A spin-5 Bose gas with collision energies 5, 3, 7, 8, 0, 6: bounds for all particle numbers

N bosons of spin f = 5 share one spatial mode, so each has 11 states. With n_F the number of pairs of total spin F = 0, 2, 4, 6, 8, 10,
H = 5 n₀ + 3 n₂ + 7 n₄ + 8 n₆ + 6 n₁₀.
Bound the ground-state energy E_N for every N, and the energy per pair e = lim 2E_N/N².

Bounds are rounded outwards (lower ones down, upper ones up). Gaps and percentages come from the printed numbers.

The energy per pair is linear in the fractions x_F of pairs with each F, and any condensate bounds it from above. In one Zeeman state the x_F are squared Clebsch–Gordan coefficients, and the energies are about 6 for |5⟩, 3.158 for |4⟩, 5.143 for |3⟩, 5.380 for |2⟩, 4.802 for |1⟩ and 4.888 for |0⟩. The lowest has x = (0, 0, 0, 0, 9/19, 10/19) and the energy 60/19. Among all superpositions of two Zeeman states, the following have the two lowest interior minima. The state √p |5⟩ + √(1 − p) |2⟩ has at most 6 p² + 5.3799 (1 − p)² + (48/19) p(1 − p), which is at most 3.466 at p = 0.465. The state √p |5⟩ + √(1 − p) |1⟩ has 6 p² + (1551/323) (1 − p)² + (1248/323) p(1 − p), which is 96906/26809 ≤ 3.615 at p = 103/249. A search over all 11 amplitudes finds nothing below the best of these, so e ≤ 3.158, with x ≈ (0, 0, 0, 0, 0.474, 0.526).

For k = 1, …, 10, the rank-k multipole's square, N + 2 Σ R_k(F) n_F with the 6j symbol R_k(F) = 11{5 5 F; 5 5 k}, isn't negative. So G_k = Σ R_k(F) x_F ≥ −1/(N − 1), which tends to 0. Minimizing over the x_F under such conditions bounds e from below. Start from e ≥ 0 at x₈ = 1, and each time impose the violated one that gains most.
1. G₃ = (−2730 x₀ − 1232 x₂ + 805 x₄ + 1036 x₆ − 924 x₈ + 900 x₁₀)/2730 is −22/65 there. Imposing G₃ ≥ 0 gives e ≥ 3.039, at x₈ = 75/152 and x₁₀ = 77/152. In its place, G₂ (which was −0.45) would give 1.157.
All 10 now hold. As Σ x_F = 1,
5 x₀ + 3 x₂ + 7 x₄ + 8 x₆ + 6 x₁₀ = 231/76 + (1365/152) G₃ + (1663/152) x₀ + (305/76) x₂ + (21/16) x₄ + (59/38) x₆,
so for every N, (231/76) N(N − 1) − (1365/152) N ≤ 2E_N ≤ (60/19) N(N − 1).

Unrounded, the best condensate has, for k ≤ 8, G₁ ≈ 0.53, G₂ ≈ 0.092, G₃ ≈ 0.013, G₄ ≈ 0.15, G₅ ≈ 0.23, G₆ ≈ 0.17, G₇ ≈ 0.080, G₈ ≈ 0.023. With its energy rounded up to 3.158, the excess of 0.119 over 3.039 comes from the certificate's terms (multiplier times value in the unrounded state), led by (1365/152)·0.0132 for G₃ (100%).

Any q of the bosons have at least the q-particle ground energy, so that energy per pair also bounds e. It can be taken for the plain H, or after subtracting the best multiples of the G_k.
q | levels | e ≥, plain | e ≥, with G_k | gap | time
2 | 6 | 0.000 | 3.039 | 7.5% | <1 ms
3 | 18 | 1.578 | 3.039 | 7.5% | 30 ms
4 | 55 | 2.105 | 3.039 | 7.5% | 60 ms
6 | 338 | 2.526 | 3.039 | 7.5% | 0.2 s
Gaps are shares of 313/66 − 3.158, the gain over the mean pair energy. So 3.039 ≤ e ≤ 3.158. With the energy capped at that upper bound, the linear program proves that the optimal condensate has x₀ ≤ 0.010 and a spin per boson, √(30 G₁), of 3.41 to 4.01.

At finite N, the bounds on E_N are:
N | ≥ (same certificate) | ≥ (linear program at this N) | ≤ (diagonalization) | ≤ (condensate)
5 | 7.9 | 9.7 | 23.7 | 31.6
6 | 18.6 | 20.1 | 37.9 | 47.4
8 | 49.1 | 49.5 | 75.8 | 88.5
9 | 69.0 | 69.0 | 99.5 | 113.7
12 | 146.7 | 146.7 | 189.5 | 208.5